A Jastrow factor for the transverse-field Ising model on an infinite orthogonal-dimer chain

Each site has a spin ½ with Pauli matrices X, Y, Z, and a string is a product of these. H is the sum of h over all shifts of the site numbers by multiples of 4. Enclose the ground-state energy per cell, e₀, for
  (a) h = −Z₁Z₂ − Z₁Z₃ − Z₂Z₃ − Z₂Z₄ − Z₃Z₄ − Z₄Z₅ − X₁ − X₂ − X₃ − X₄
  (b) h = −Z₁Z₂ − Z₁Z₃ − 2Z₂Z₃ − 2Z₂Z₄ − 2Z₃Z₄ − Z₄Z₅ − X₁ − X₂ − X₃ − X₄
  (c) h = −2Z₁Z₂ − 2Z₁Z₃ − Z₂Z₃ − Z₂Z₄ − Z₃Z₄ − Z₄Z₅ − X₁ − X₂ − X₃ − 4X₄

Bounds are rounded outwards (lower ones down, upper ones up). Percentages come from the rounded numbers as printed.

(a) Call a bond broken if its ZZ term is positive, and let ψ be the product of a factor x for each broken bond. No off-diagonal element of H is positive, so the least value of Hψ/ψ is a lower bound (Barta). Flipping a spin multiplies ψ by x for each of its bonds that breaks, and by 1/x for each that heals. Divide the size of each ZZ coupling into shares for its first and second site. Then Hψ/ψ is a sum over sites of a field term, the coefficient of X times those factors, and a bond term, the shares of the broken bonds minus those of the others. Each site can be minimized separately. Take
bond | x | shares of its two sites
1–2 | 2/3 | 1/2, 1/2
1–3 | 2/3 | 1/2, 1/2
2–3 | 2/3 | 1/2, 1/2
2–4 | 2/3 | 1/2, 1/2
3–4 | 2/3 | 1/2, 1/2
4–5 | 2/3 | 1/2, 1/2
Each line names a site's bonds, up to shifts, and gives its field term plus its bond term for every pattern, in binary order with 1 for broken (00, 01, 10, 11 for two bonds):
  sites 1 (4–5, 1–2, 1–3), 2 (1–2, 2–3, 2–4), 3 (1–3, 2–3, 3–4) and 4 (2–4, 3–4, 4–5), x = (2/3, 2/3, 2/3), shares (1/2, 1/2, 1/2): −8/27 − 3/2, −2/3 − 1/2, −2/3 − 1/2, −3/2 + 1/2, −2/3 − 1/2, −3/2 + 1/2, −3/2 + 1/2, −27/8 + 3/2; least −15/8
So e₀ ≥ −15/8 − 15/8 − 15/8 − 15/8 = −15/2 = −7.5.

For an upper bound, take these blocks side by side (unnormalized, with Z = 1 on ↑), repeated every four sites:
  6|↑⟩ + |↓⟩ on site 1, with ⟨X₁⟩ = 12/37, ⟨Z₁⟩ = 35/37
  6|↑⟩ + |↓⟩ on site 2, with ⟨X₂⟩ = 12/37, ⟨Z₂⟩ = 35/37
  6|↑⟩ + |↓⟩ on site 3, with ⟨X₃⟩ = 12/37, ⟨Z₃⟩ = 35/37
  6|↑⟩ + |↓⟩ on site 4, with ⟨X₄⟩ = 12/37, ⟨Z₄⟩ = 35/37
A term's mean is the product of its parts' means in the blocks. This gives ⟨h⟩ = −(35/37)·(35/37) − (35/37)·(35/37) − (35/37)·(35/37) − (35/37)·(35/37) − (35/37)·(35/37) − (35/37)·(35/37) − 12/37 − 12/37 − 12/37 − 12/37 = −9126/1369 ≤ −6.6661.

Hence −7.5 ≤ e₀ ≤ −6.6661, a gap of 13% of the trial energy's depth below the spectrum's mean (at 0). A ring of 12 sites gives −6.678 (uncertified).

(b) Take
bond | x | shares of its two sites
1–2 | 3/5 | 3/4, 1/4
1–3 | 3/5 | 3/4, 1/4
2–3 | 3/5 | 1, 1
2–4 | 3/5 | 1, 1
3–4 | 3/5 | 1, 1
4–5 | 3/5 | 1/4, 3/4
The site terms are
  site 1 (4–5, 1–2, 1–3), x = (3/5, 3/5, 3/5), shares (3/4, 3/4, 3/4): −27/125 − 9/4, −3/5 − 3/4, −3/5 − 3/4, −5/3 + 3/4, −3/5 − 3/4, −5/3 + 3/4, −5/3 + 3/4, −125/27 + 9/4; least −1233/500
  sites 2 (1–2, 2–3, 2–4) and 3 (1–3, 2–3, 3–4), x = (3/5, 3/5, 3/5), shares (1/4, 1, 1): −27/125 − 9/4, −3/5 − 1/4, −3/5 − 1/4, −5/3 + 7/4, −3/5 − 7/4, −5/3 + 1/4, −5/3 + 1/4, −125/27 + 9/4; least −1233/500
  site 4 (2–4, 3–4, 4–5), x = (3/5, 3/5, 3/5), shares (1, 1, 1/4): −27/125 − 9/4, −3/5 − 7/4, −3/5 − 1/4, −5/3 + 1/4, −3/5 − 1/4, −5/3 + 1/4, −5/3 + 7/4, −125/27 + 9/4; least −1233/500
So e₀ ≥ −1233/500 − 1233/500 − 1233/500 − 1233/500 = −9.864.

For an upper bound, take these blocks side by side, repeated every four sites:
  7|↑↑⟩ + |↑↓⟩ + |↓↑⟩ on sites 1 and 3, with ⟨X₁⟩ = ⟨X₃⟩ = 14/51, ⟨Z₁⟩ = ⟨Z₃⟩ = 49/51, ⟨Z₁Z₃⟩ = 47/51
  7|↑↑⟩ + |↑↓⟩ + |↓↑⟩ on sites 2 and 4, with ⟨X₂⟩ = ⟨X₄⟩ = 14/51, ⟨Z₂⟩ = ⟨Z₄⟩ = 49/51, ⟨Z₂Z₄⟩ = 47/51
This gives ⟨h⟩ = −(49/51)·(49/51) − 47/51 − 2·(49/51)·(49/51) − 2·(47/51) − 2·(49/51)·(49/51) − (49/51)·(49/51) − 14/51 − 14/51 − 14/51 − 14/51 = −2717/289 ≤ −9.4013.

Hence −9.864 ≤ e₀ ≤ −9.4013, a gap of 4.9% of the trial energy's depth below the spectrum's mean (at 0). A ring of 12 sites gives −9.468.

(c) Take
bond | x | shares of its two sites
1–2 | 3/5 | 3/4, 5/4
1–3 | 3/5 | 3/4, 5/4
2–3 | 3/5 | 1/2, 1/2
2–4 | 4/5 | 0, 1
3–4 | 4/5 | 0, 1
4–5 | 4/5 | 1, 0
The site terms are
  site 1 (4–5, 1–2, 1–3), x = (4/5, 3/5, 3/5), shares (0, 3/4, 3/4): −36/125 − 3/2, −4/5, −4/5, −20/9 + 3/2, −9/20 − 3/2, −5/4, −5/4, −125/36 + 3/2; least −71/36
  sites 2 (1–2, 2–3, 2–4) and 3 (1–3, 2–3, 3–4), x = (3/5, 3/5, 4/5), shares (5/4, 1/2, 0): −36/125 − 7/4, −9/20 − 7/4, −4/5 − 3/4, −5/4 − 3/4, −4/5 + 3/4, −5/4 + 3/4, −20/9 + 7/4, −125/36 + 7/4; least −11/5
  site 4 (2–4, 3–4, 4–5), x = (4/5, 4/5, 4/5), shares (1, 1, 1): −256/125 − 3, −16/5 − 1, −16/5 − 1, −5 + 1, −16/5 − 1, −5 + 1, −5 + 1, −125/16 + 3; least −631/125
So e₀ ≥ −71/36 − 11/5 − 11/5 − 631/125 ≥ −11.4203.

For an upper bound, take these blocks side by side, repeated every four sites:
  7|↑↑↑⟩ + |↑↑↓⟩ + |↑↓↑⟩ + |↓↑↑⟩ on sites 1, 2 and 3, with ⟨X₁⟩ = ⟨X₂⟩ = ⟨X₃⟩ = 7/26, ⟨Z₁⟩ = ⟨Z₂⟩ = ⟨Z₃⟩ = 25/26, ⟨Z₁Z₂⟩ = ⟨Z₁Z₃⟩ = ⟨Z₂Z₃⟩ = 12/13
  2|↑⟩ + |↓⟩ on site 4, with ⟨X₄⟩ = 4/5, ⟨Z₄⟩ = 3/5
This gives ⟨h⟩ = −2·(12/13) − 2·(12/13) − 12/13 − (25/26)·(3/5) − (25/26)·(3/5) − (3/5)·(25/26) − 7/26 − 7/26 − 7/26 − 4·(4/5) = −673/65 ≤ −10.3538.

Hence −11.4203 ≤ e₀ ≤ −10.3538, a gap of 10% of the trial energy's depth below the spectrum's mean (at 0). A ring of 12 sites gives −10.403.